A ground-state bootstrap for a spin-½ chain with XIZ, YY and X terms

Each site n ∈ ℤ has a spin ½, with Pauli matrices Xₙ, Yₙ, Zₙ, and

H = Σₙ [XₙZₙ₊₂ − YₙYₙ₊₁ − Xₙ].

Without a trial state, bound ⟨XₙZₙ₊₂⟩ and the energy per site, e, in every translation-invariant ground state.

Bounds are rounded outwards (lower ones down, upper ones up). Widths and percentages come from the printed bounds.

A ground state is stationary and no local operator A can lower its energy, so ⟨[H, A]⟩ = 0 and ⟨A†[H, A]⟩ ≥ 0. Here

[H, Xₙ] = 2i(Yₙ₋₁Zₙ + ZₙYₙ₊₁ + Xₙ₋₂Yₙ),
[H, Yₙ] = 2i(−Zₙ − Xₙ₋₂Xₙ + ZₙZₙ₊₂),
[H, Zₙ] = 2i(Yₙ − Yₙ₋₁Xₙ − XₙYₙ₊₁ − YₙZₙ₊₂).

A semidefinite program over locally translation-invariant density matrices on four spins gives only ⟨XₙZₙ₊₂⟩ ≤ 1. Each line adds one equation, or the real part of one inequality, rescaled and with its strings translated to the origin. It was picked for its gain and brevity, from up to 12 violated ones tried at that step. Its value at the previous optimum and the program's new bound follow.
- A = 3Y₁Y₂ + Z₁Z₂: ⟨4X₁ + 3X₁Z₂ + Y₁Y₂ − 19X₁Z₃ + 3X₁Z₄⟩ ≥ 0 (was −19.00), and now ⟨XₙZₙ₊₂⟩ ≤ 0.353.
- A = 2X₁X₂ − iY₁X₂ − 2Y₁Y₂: ⟨X₁ − 4X₁Z₂ + 10Y₁Y₂ − 27X₁Z₃ − 8X₁Z₄ − 8X₁Z₂Z₃ + 4Z₁Y₂Y₃ − 4X₁Z₃Z₄⟩ ≥ 0 (was −14.79), and now ⟨XₙZₙ₊₂⟩ ≤ 0.241.
- A = X₂ − 2iY₂ − iY₁X₂: ⟨X₁ + Z₁ − 2Y₁Y₂ + 2Z₁Z₂ + X₁X₃ + 12X₁Z₃ − Z₁Z₃ + 2Y₁X₂Y₃ − 2Z₁Z₂Z₃ − 2Y₁Y₂Z₄ + 2X₁X₃Z₄⟩ ≤ 0 (was 4.61), and now ⟨XₙZₙ₊₂⟩ ≤ 0.179.
- A = 2Y₂ + 2iZ₂ − Y₁X₂: ⟨11X₁ + 8Z₁ + 12Y₁Y₂ + 2Z₁Z₂ − 15X₁Z₃ − 4Y₁Y₃ + 2Y₁X₂Y₃ − 2Z₁Z₂Z₃ − 2Y₁Y₂Z₄ + 2X₁X₃Z₄⟩ ≥ 12 (was 4.49), and now ⟨XₙZₙ₊₂⟩ ≤ 0.078.

Starting afresh from e ≤ 1.675:
- A = Z₁Y₂ + 2iZ₁Z₂: ⟨10X₁ + 4Z₁ − 4X₁X₂ + 10Y₁Y₂ − 11X₁Z₃ + 4X₁X₂Z₃ − 4Y₁Y₂X₃⟩ ≥ 4 (was −22.42), and now e ≤ 0.165.
- A = 2Y₂ + 2iZ₂ − Y₁X₂: ⟨11X₁ + 8Z₁ + 12Y₁Y₂ + 2Z₁Z₂ − 15X₁Z₃ − 4Y₁Y₃ + 2Y₁X₂Y₃ − 2Z₁Z₂Z₃ − 2Y₁Y₂Z₄ + 2X₁X₃Z₄⟩ ≥ 12 (was −1.26), and now e ≤ −0.182.
- A = Y₁: ⟨Z₁ + X₁X₃ − Z₁Z₃⟩ = 0 (was 0.32), and now e ≤ −0.274.
No short condition was found that clearly improves ⟨XₙZₙ₊₂⟩ ≥ −1.

The state may be averaged over complex conjugation and over the Pauli strings that commute with H, which settles many equations. With the remaining ones that fit the window (for single strings A within it), and the inequalities of all A on k adjacent spins, the bounds are as follows. Widths are those of e, relative to the estimate |e| ≈ 1.52297 from the trial state below.

spins | k | equations | ⟨XₙZₙ₊₂⟩ | e | width / |e| | time
3 | 1 | 1 | −1 to 0.056 | −1.728 to 0.001 | 114% | 0.07 s
4 | 2 | 6 | −1 to −0.115 | −1.673 to −0.508 | 76% | 0.1 s
5 | 3 | 28 | −0.486 to −0.291 | −1.546 to −1.315 | 15% | 2 s
6 | 3 | 121 | −0.464 to −0.309 | −1.534 to −1.349 | 12% | 33 s

A matrix-product state of bond dimension 32 has ⟨XₙZₙ₊₂⟩ = −0.4335 and proves e ≤ −1.52297. On five spins:

conditions | ⟨XₙZₙ₊₂⟩
equations only | −0.671 to 0.670
equations, k = 1 | −0.671 to −0.064
equations, k = 2 | −0.638 to −0.168
equations, k = 3 | −0.486 to −0.291
e ≤ −1.52297 only | −0.514 to −0.315
equations, k = 3, e ≤ −1.52297 | −0.460 to −0.388

On five spins positivity alone gives e ≥ −1.546, and commutators add nothing to these digits. Without a trial state, the best bounds are −0.464 ≤ ⟨XₙZₙ₊₂⟩ ≤ −0.309 and −1.534 ≤ e ≤ −1.349. They come from the first table's row for six spins. The programs' certificates are not printed.